Entropy of a three-colour vertex model on the square lattice

Each edge of the infinite square lattice has one of the colours a, b, c. Counting the distinct colours on its four edges, a vertex has Boltzmann weight 1 with two colours; and is otherwise forbidden. Bound κ = lim Z^(1/N), where Z sums these weights on a rectangle of N vertices, with the outgoing edges free. The entropy per vertex is ln κ.

Bounds are rounded outwards (lower ones down, upper ones up). Gaps and percentages come from the printed numbers.

Let λₙ and μₙ be the growth factors of Z per row on an open strip and on a cylinder, with rows of n vertices. Building Z column by column instead uses a matrix S that is symmetric, because the weights are mirror symmetric. Rayleigh's principle for S, with half of a strip as trial vector, gives κ^(n−m) ≥ λₙ/λₘ for even m < n, and tr Sⁿ gives κⁿ ≤ μₙ for even n (Calkin–Wilf).

Each growth factor is the top eigenvalue of a transfer matrix T, in which a row stands for the n edges that lead to the next. Rows equivalent under spatial symmetry or any permutation of the states form one class. Entry (i, j) sums the weights of all rows of class j that can follow one of class i. Rows that are forbidden, or that nothing can follow, are left out.

With no vertices a row is one free edge, so λ₀ = 3.
Strip of 1, on a alone: λ₁ = 14.
Strip of 2, on aa, ab: T = [28 40; 20 44], so λ₂ = 36 + 12√6 ≈ 65.394.
Cylinder of 2, joined both ways round, on aa, ab: T = [14 14; 7 13], so μ₂ = (27 + √393)/2 ≈ 23.412.
Strip of 3, on aaa, aab, aba, abc: T = [56 160 64 48; 40 144 64 64; 32 128 72 64; 24 128 64 72] maps (37, 35, 33, 32) to (11320, 10680, 10088, 9784), so 10680/35 ≤ λ₃ ≤ 11320/37. Numerically, λ₃ ≈ 305.48.
Cylinder of 3, on aaa, aab, abc: T = [24 84 12; 14 70 20; 6 60 22] has the characteristic factor x³ − 116x² + 1300x + 2592, so μ₃ ≈ 103.15.
Strip of 4, on aaaa, aaab, aaba, aabb, aabc, abab, abac, abba, abbc, abca: T = [112 320 256 160 192 104 144 128 104 64; 80 292 216 112 196 104 180 124 124 76; 64 216 240 128 216 108 192 96 84 96; 80 224 256 176 256 92 184 80 76 96; 48 196 216 128 244 92 204 84 96 100; 52 208 216 92 184 120 208 104 100 92; 36 180 192 92 204 104 212 100 104 104; 64 248 192 80 168 104 200 152 128 104; 52 248 168 76 192 100 208 128 152 100; 32 152 192 96 200 92 208 104 100 120] maps (50, 47, 45, 48, 44, 43, 41, 45, 44, 40) to (71560, 67372, 64172, 68044, 62536, 61056, 58692, 64032, 63188, 57156), so 68044/48 ≤ λ₄ ≤ 63188/44. Numerically, λ₄ ≈ 1427.0.
Cylinder of 4, on aaaa, aaab, aabb, aabc, abab, abac: T = [50 216 112 104 38 40; 27 168 80 124 37 60; 28 160 92 136 32 64; 13 124 68 144 31 68; 19 148 64 124 41 68; 10 120 64 136 34 68] maps (31, 27, 28, 24, 25, 23) to (14884, 12894, 13300, 11450, 11942, 11020), so 13300/28 ≤ μ₄ ≤ 14884/31. Numerically, μ₄ ≈ 477.32.

Each eigenvalue lies between a Rayleigh quotient and the largest ratio (Tv)ᵢ/vᵢ of a positive vector (Collatz–Wielandt), and what follows uses those enclosures unrounded, or the exact values. The table skips some odd n, takes the best m, and gives the least gap so far in ln κ over the entropy, Δ ≈ 1.54 per vertex.
n | m | κ ≥ | κ ≤ | gap/Δ | time
1 | 0 | 4.6666 | – | – | <0.01 s
2 | 0 | 4.6688 | 4.8387 | 2.3% | <0.01 s
3 | 2 | 4.6714 | – | 2.3% | <0.01 s
4 | 2 | 4.6714 | 4.6742 | 0.039% | <0.01 s
5 | 4 | 4.6714 | – | 0.039% | <0.01 s
6 | 4 | 4.671456 | 4.671531 | 0.0010% | 0.01 s
8 | 6 | 4.6714571 | 4.6714597 | 3.6×10⁻⁵% | 0.1 s
10 | 8 | 4.67145710 | 4.67145722 | 1.7×10⁻⁶% | 1 s
12 | 10 | 4.6714571092 | 4.6714571136 | 6.1×10⁻⁸% | 16 s

Altogether 1.54147103783 ≤ ln κ ≤ 1.54147103878. Averaging each vertex weight independently, like Pauling, gives κ ≈ 9 × 42/81 = 4.66667, whose logarithm lies 0.067% of Δ below the lower bound.